Stability against breakup of charges (−1, −2, −2, +5) of masses (2, 2, 2, 1)

Four point charges move in continuous three-dimensional space, with H = Σ pᵢ²/2mᵢ + Σᵢ<ⱼ qᵢqⱼ/rᵢⱼ and ħ = 1. Particles 1 to 4 have charges −1, −2, −2, +5 and masses 2, 2, 2, 1. E is the bottom of the spectrum, at zero total momentum, with identical particles symmetric in space. Labels such as 14 name groups of particles. Is there a bound state, and by how much?

All bounds are rounded outwards (lower ones down, upper ones up). Percentages come from the printed numbers and, except the first trial function's, are rounded down.

By the HVZ theorem the continuum starts at the lowest breakup into two fragments. A trial energy proves binding only against lower bounds on those. A fragment with no attraction counts as 0, and a pair with attraction −g/r and ν = 1/mᵢ + 1/mⱼ has −g²/(2ν). Triples are bounded below by a verified local energy (Barta) or by their pairs. Upper bounds come from Gaussians or from their own breakups. Rounded outwards:
14: g = 5, ν = 1.5, energy [−8.334, −8.333]
24, 34: g = 10, ν = 1.5, energy [−33.334, −33.333]
124, 134: [−38.397, −38.327], at least 14% below its pair 24
234: [−54.509, −54.419], at least 63% below its pair 24

The breakups, up to symmetry, are:
fragments | their charges | energy
234 + 1 | +1, −1 | [−54.509, −54.419]
124 + 3 | +2, −2 | [−38.397, −38.327]
12 + 34 | −3, +3 | [−33.334, −33.333]
14 + 23 | +4, −4 | [−8.334, −8.333]
123 + 4 | −5, +5 | 0
The lowest is 234 + 1. If the lowest breakup has oppositely charged fragments, their 1/r tail binds them. Here every breakup is of that type. So the system is bound whatever a trial function gives.

A first trial function is exp(−Σ aᵢⱼrᵢⱼ²), with a₁₄ = 0.15, a₂₄ = a₃₄ = 9.3 and the rest zero. Its kinetic energy is (3/2)Σaν ≈ (3/2)(0.15 × 1.5 + 2 × 9.3 × 1.5) ≈ 42.2. Each ⟨1/r⟩ is √(8/(πΩ)), where Ω is the pair's resistance in a network of conductances aᵢⱼ: Ω₁₂ = Ω₁₃ = 6.774, Ω₁₄ = 6.667, Ω₂₃ = 0.2151, Ω₂₄ = Ω₃₄ = 0.1075. The potential energy is 4 × 0.6131 − 5 × 0.6180 + 4 × 3.441 − 20 × 4.867 ≈ −84.2. The total, about −42.0, is 23% short of −54.509.

Sums of such Gaussians, symmetrized and with every aᵢⱼ locally optimized as a random search adds terms, under a growing cap on their widths, give in ball arithmetic the upper bounds U. Margins are relative, and rounded down.
Gaussians | U | margin below −54.509 | below −54.419 (no proof) | seconds
1 | −49.0 | −10.2% | −9.96% | 0.02
3 | −54.4 | −0.200% | −0.0350% | 0.08
8 | −55.0 | 0.900% | 1.06% | 0.4
20 | −55.278 | 1.41% | 1.57% | 1
60 | −55.325 | 1.49% | 1.66% | 2.4
200 | −55.328 | 1.50% | 1.67% | 9.6

U first passes −54.509 with eight Gaussians. The system is bound, by at least 0.819. A separate splitting of H into triples gives E ≥ −56.34, so the binding energy is at most 1.93.

In the last trial state (⟨1/r⟩ is rounded so as to raise the energy, and ⟨r⟩ is uncertified):
pairs | qᵢqⱼ | ⟨1/r⟩ | ⟨r⟩ | ⟨r⟩ of the pair alone
12, 13 | +2 | 1.6746 | 0.876 | –
14 | −5 | 1.8162 | 0.863 | 0.450
23 | +4 | 4.1904 | 0.311 | –
24, 34 | −10 | 6.2517 | 0.242 | 0.225